Ising model on the close-packed bilayer, with J₁, J₁′, Y and h

The infinite close-packed bilayer consists of the integer points (x, y, z) with z = 0 or 1 and x − y ≡ z mod 3, with metric R² = x² + xy + y² + 2z². Each site has a spin σ = ±1, and H = Σ J σᵢσⱼ + Σ Y σᵢσⱼσₖσₗ − Σ h σᵢ, counting each pair once, with couplings labelled by symmetry class. Y acts on every image of the regular tetrahedron (2,−1,0), (0,0,0), (1,1,0), (1,0,1) (1 per site).

class | R² | example | pairs per site
1 | 3 | (0,0,0) to (1,1,0), Δz = 0 | 3
1′ | 3 | (0,0,0) to (1,0,1), Δz = ±1 | 3/2

Bound the ground-state energy per site, E₀, for (J₁, J₁′, Y, h) = (3, 1, −1, 1), (2, 1, 1, 3) and (3, 2, 1, 25).

With spatial averages M = ⟨σ⟩, C = ⟨σᵢσⱼ⟩ and U = ⟨σᵢσⱼσₖσₗ⟩, the energy per site is E = 3J₁C₁ + (3/2)J₁′C₁′ + YU − hM. An inequality that holds in every state of a small cluster can be averaged over all the cluster's symmetry images. That makes it a linear constraint on these moments in any configuration, periodic or not. Below, a, b, c, … are the values on a cluster's sites, in order, and brackets give the classes of their pairs. Each step adds a constraint that the last optimum violates, and minimizes E again. The steps were picked from a wider search, with the final certificate known.

For (3, 1, −1, 1), E = −M + 9C₁ + (3/2)C₁′ − U. Term by term, E ≥ −25/2 at the moments (M, C₁, C₁′, U) = (1, −1, −1, 1).
On the pair a (0,0,0), b (1,0,1) [in class 1′], L₁ = ⟨(1−a)(1−b)⟩ = 1 − 2M + C₁′ ≥ 0. It was −2 at the last optimum; now linear programming gives E ≥ −23/2 at (0, −1, −1, 1).
On the equilateral triangle a (0,0,0), b (1,1,0), c (−1,2,0) [all pairs in class 1], ⟨(a+b+c)²⟩ = 3 + 6C₁ ≥ 1, as the sum is odd, so L₂ = 1 + 3C₁ ≥ 0. It was −2; now E ≥ −11/2 at (0, −1/3, −1, 1).
On (0,0,0), (1,1,0), (1,0,1) [ab in class 1; ac, bc in 1′], (a+b+c)² ≥ 1 gives L₃ = 1 + C₁ + 2C₁′ ≥ 0. It was −4/3; now E ≥ −29/6 at (1/3, −1/3, −1/3, 1).
On the regular tetrahedron a (2,−1,0), b (0,0,0), c (1,1,0), d (1,0,1) [ab, ac, bc in 1; ad, bd, cd in 1′], ⟨(a+b+c+d−1)²⟩ = 5 − 8M + 6C₁ + 6C₁′ ≥ 1, so L₄ = 2 − 4M + 3C₁ + 3C₁′ ≥ 0. It was −4/3; now E ≥ −9/2 at (0, −1/3, −1/3, 1).
The certificate is E + 9/2 = (21/8)L₂ + (3/8)L₃ + (1/4)L₄ + (1 − U), in which no term is negative. From above, a search of periodic cells suggests σ = −1 only where x + y ≡ 0 mod 2 (4-site cell). Per cell 8 of 12 and 4 of 6 pairs are antiparallel, which matches the optimum, so E₀ = −9/2.
Relative to the ordering energy (a uniformly random configuration’s energy minus this one’s), 9/2, the gap went 178%, 156%, 22%, 7.4%, 0, and dropping one constraint reopens it to 117% (L₂), 11% (L₃) or 7.4% (L₄). For general couplings the multipliers are (8J₁ − 2J₁′ − h)/8 on L₂, (6J₁′ − 3h)/8 on L₃, h/4 on L₄ and −Y on (1 − U). Varying h alone, the proof holds for 0 ≤ h ≤ 2.

For (2, 1, 1, 3), E = −3M + 6C₁ + (3/2)C₁′ + U. With L₁ to L₄, E ≥ −9/2 at (1, −1/3, 1, −1).
On (0,0,0), (1,1,0) [in class 1], L₅ = ⟨(1−a)(1−b)⟩ = 1 − 2M + C₁ ≥ 0. It was −4/3; now E ≥ −23/6 at (1/3, −1/3, 1/9, −1).
On the regular tetrahedron a (2,−1,0), b (0,0,0), c (1,1,0), d (1,0,1) [ab, ac, bc in 1; ad, bd, cd in 1′; abcd in U], ⟨(1−a)(1−b)(1−c)(1−d) + (1+a)(1+b)(1+c)(1+d)⟩ = 2 + 6C₁ + 6C₁′ + 2U, so L₆ = 1 + 3C₁ + 3C₁′ + U ≥ 0. It was −2/3; now E ≥ −7/2 at (1/3, −1/3, 1/3, −1).
On the sites of L₄, ⟨(a+b+c−d−1)²⟩ = 5 − 4M + 6C₁ − 6C₁′ ≥ 1, so L₇ = 2 − 2M + 3C₁ − 3C₁′ ≥ 0. It was −2/3; now E ≥ −19/6 at (1/3, −1/3, 1/9, −1/3).
The certificate is E + 19/6 = (1/6)L₂ + L₅ + L₆ + (1/2)L₇. Take σ = −1 only where x ≡ 0 mod 3 (6-site cell). Per cell 12 of 18 and 4 of 9 pairs are antiparallel, which matches the optimum, so E₀ = −19/6.
Relative to the ordering energy, 19/6, the gap went 42%, 21%, 11%, 0, and dropping one constraint reopens it to 2.6% (L₅), 21% (L₆) or 11% (L₇). Dropping just L₂ costs nothing. As C₁′ = 1/9 + (2/9)L₂ + (1/3)L₅ − (1/3)L₇, any configuration within ε of E₀ has 1/9 − (2/3)ε ≤ C₁′ ≤ 1/9 + (4/3)ε.

For (3, 2, 1, 25), E = −25M + 9C₁ + 3C₁′ + U. With L₁ to L₇, E ≥ −14 at (1, 1, 1, −1).
On the regular tetrahedron a (2,−1,0), b (0,0,0), c (1,1,0), d (1,0,1), add these lines, whose means follow the arrows:
  −(ab + ac + bc) → −3C₁
  −(ad + bd + cd) → −3C₁′
  3abcd → 3U
Over 2⁴ states the least sum is −3, so L₈ = 1 − C₁ − C₁′ + U ≥ 0. It was −2; now E ≥ −27/2 at (1/2, 0, 0, −1).
The certificate is E + 27/2 = (13/4)L₁ + (37/4)L₅ + (1/4)L₈ + (3/4)(1 + U). Take σ = −1 only at (0,0,0), (0,2,1), with periods (2,2,0), (−2,4,0) (8-site cell). Per cell 12 of 24 and 6 of 12 pairs are antiparallel, which matches the optimum, so E₀ = −27/2.
Relative to the ordering energy, 27/2, the gap went 3.7%, 0, and dropping one constraint reopens it to 28% (L₁), 18% (L₅) or 3.7% (L₈). For general couplings the multipliers are (3J₁′ + h − 6J₁)/4 on L₁, (6J₁ − 3J₁′ + h)/4 on L₅, (h − 6J₁ − 3J₁′)/4 on L₈ and (6J₁ + 3J₁′ + 4Y − h)/4 on (1 + U). Varying J₁′ alone, the proof holds for 1 ≤ J₁′ ≤ 7/3. Below 1 the structure is beaten by σ = +1 everywhere, with moments (1, 1, 1, 1).

The searches whose results were kept took 0.6 s.